Handy–Bessis bounds for the well 2 exp(x) − 15 exp(−x) + exp(−2x)

A particle on the whole line has H = ½p² + V, with V = 2 exp(x) − 15 exp(−x) + exp(−2x) and ħ = m = 1. Bound the lowest level, E₀.

Bounds, including derived ones, are rounded outwards (lower ones down, upper ones up). Widths and widening factors come from the printed numbers.

In z = eˣ the potential is 2z − 15z⁻¹ + z⁻², and a prime is d/dx = z d/dz. The lowest state has no node, so μₜ = ∫zᵗψ dx are the moments of a positive measure. For a test function h, (H − E)h = R with
  R = −0.5h″ + (2z − 15z⁻¹ + z⁻² − E)h.
At E = E₀, ∫Rψ dx = 0. Taking h = zᵗ for any integer t gives
  2μₜ₊₁ − [0.5t² + E]μₜ − 15μₜ₋₁ + μₜ₋₂ = 0
With μ₀ = 1, in terms of E, μ₁ and μ₋₁,
  μ₋₂ = E − 2μ₁ + 15μ₋₁
  μ₋₃ = −2 + 15E − 30μ₁ + 225.5μ₋₁ + Eμ₋₁
  μ₂ = 7.5 + 0.25μ₁ + 0.5Eμ₁ − 0.5μ₋₁
  μ₋₄ = −30 + 227E + E² − 454μ₁ − 2Eμ₁ + 3410.5μ₋₁ + 30Eμ₋₁

Their Hankel matrix must be positive, also when weighted by z. Where that fails, some h has R > 0, which the integral above forbids at E₀. At E = −54,
  h = z³ + 30z² − 20z + 4.58 − 0.37z⁻¹ + 0.01z⁻²
  h″ = 9z³ + 120z² − 20z − 0.37z⁻¹ + 0.04z⁻²
  R = 2z⁴ + 109.5z³ + 1505z² − 1509.84z + 576.58 − 108.475z⁻¹ + 10.65z⁻² − 0.52z⁻³ + 0.01z⁻⁴
R is positive for z > 0, with minimum 0.049 at z ≈ 0.133. As h > 0 too, the local energy E + R/h exceeds E, and E₀ > −54 (Barta).
At E = −53,
  h = z⁴ + 100z³ − 100z² + 100z − 49.6 + 10.93z⁻¹ − 0.97z⁻² + 0.03z⁻³
  h″ = 16z⁴ + 900z³ − 400z² + 100z + 10.93z⁻¹ − 3.88z⁻² + 0.27z⁻³
  R = 2z⁵ + 245z⁴ + 4635z³ − 6399z² + 6750.8z − 4206.94 + 1415.885z⁻¹ − 262.96z⁻² + 26.935z⁻³ − 1.42z⁻⁴ + 0.03z⁻⁵
R is positive for z > 0, with minimum 0.090 at z ≈ 0.139. Also h > 0, so E₀ > −53.
At E = −42,
  h = z⁴ + 100z³ − 130z² + 65z − 14.63 + 1.44z⁻¹ − 0.062z⁻² + 0.001z⁻³
  h″ = 16z⁴ + 900z³ − 520z² + 65z + 1.44z⁻¹ − 0.248z⁻² + 0.009z⁻³
  R = 2z⁵ + 234z⁴ + 3475z³ − 6569z² + 4718.24z − 1716.58 + 344.086z⁻¹ − 38.708z⁻² + 2.4075z⁻³ − 0.077z⁻⁴ + 0.001z⁻⁵
R is positive for z > 0, with minimum 0.018 at z ≈ 0.259. Here h changes sign at z ≈ 0.0856 and 0.289. Kept only where h < 0, so that hR < 0, the test function is a trial state of energy below E, so E₀ < −42.
The table has the best bounds found as more moments are used, each with an exactly checked h. Diagonalization guides the search for E. The interval's width is relative to the first excitation energy, E₁ − E₀ ≈ 9.67.

moments | matrix size | E₀ | width | seconds
z⁻² to z² | 3 | ≥ −56.0 | — | 0.03
z⁻³ to z³ | 4 | ≥ −55.8 | — | 0.03
z⁻⁴ to z⁴ | 5 | ≥ −53.1 | — | 0.04
z⁻⁵ to z⁵ | 6 | [−52.4, −44.6] | 0.81 | 0.06
z⁻⁶ to z⁶ | 7 | [−52.1, −49.2] | 0.30 | 0.07
z⁻⁷ to z⁷ | 8 | [−51.24, −49.2] | 0.21 | 0.07
z⁻⁸ to z⁸ | 9 | [−51.24, −50.52] | 0.074 | 0.09
z⁻¹⁰ to z¹⁰ | 11 | [−50.90, −50.60] | 0.031 | 0.1
z⁻¹² to z¹² | 13 | [−50.802, −50.729] | 0.0075 | 0.1
z⁻¹⁴ to z¹⁴ | 15 | [−50.799, −50.763] | 0.0037 | 0.2
z⁻¹⁶ to z¹⁶ | 17 | [−50.783, −50.7751] | 8.2×10⁻⁴ | 0.2

With moments from z⁻⁸ to z⁸: leaving out the matrix weighted by z widens the interval to [−51.4, −50.52], by a factor of 1.2.

E₀ is concave in the coefficient of z in V, with slope ⟨z⟩. The same method gives E₀ ≥ −50.8711 at 1.4 and E₀ ≥ −50.695 at 2.6. The chords to E₀ ≤ −50.7751 at 2 put ⟨z⟩ in [0.133, 0.160], and diagonalization gives 0.147.

Let E* be the lowest level for V = 2 exp(x) − 7.5 exp(−x) + exp(−2x). With test functions h,
  R = −0.5h″ + (2z − 7.5z⁻¹ + z⁻² − E)h
  2μₜ₊₁ − [0.5t² + E]μₜ − 7.5μₜ₋₁ + μₜ₋₂ = 0
  μ₋₂ = E − 2μ₁ + 7.5μ₋₁
  μ₋₃ = −2 + 7.5E − 15μ₁ + 56.75μ₋₁ + Eμ₋₁
  μ₂ = 3.75 + 0.25μ₁ + 0.5Eμ₁ − 0.5μ₋₁
At E = −12.3,
  h = z³ + 400z² − 600z + 334 − 56z⁻¹ + 3z⁻²
  h″ = 9z³ + 1600z² − 600z − 56z⁻¹ + 12z⁻²
  R = 2z⁴ + 807.8z³ + 2912.5z² − 9411z + 8896.2 − 3759.8z⁻¹ + 784.9z⁻² − 78.5z⁻³ + 3z⁻⁴
R is positive for z > 0, with minimum 0.78 at z ≈ 0.260. Also h > 0, so E* > −12.3.
At E = 0,
  h = z⁴ + 1000z³ − 10000z² + 39000z − 50000 + 11000z⁻¹ − 800z⁻² + 20z⁻³
  h″ = 16z⁴ + 9000z³ − 40000z² + 39000z + 11000z⁻¹ − 3200z⁻² + 180z⁻³
  R = 2z⁵ + 1992z⁴ − 24507.5z³ + 90501z² − 43500z − 280500 + 406900z⁻¹ − 130860z⁻² + 16910z⁻³ − 950z⁻⁴ + 20z⁻⁵
R is positive for z > 0, with minimum 730 at z ≈ 1.73. Here h changes sign at z ≈ 0.143 and 1.85, so E* < 0.
Moments from z⁻¹⁶ to z¹⁶ put E* in [−10.898, −10.8868], and E* − E₀ in [39.8771, 39.8962].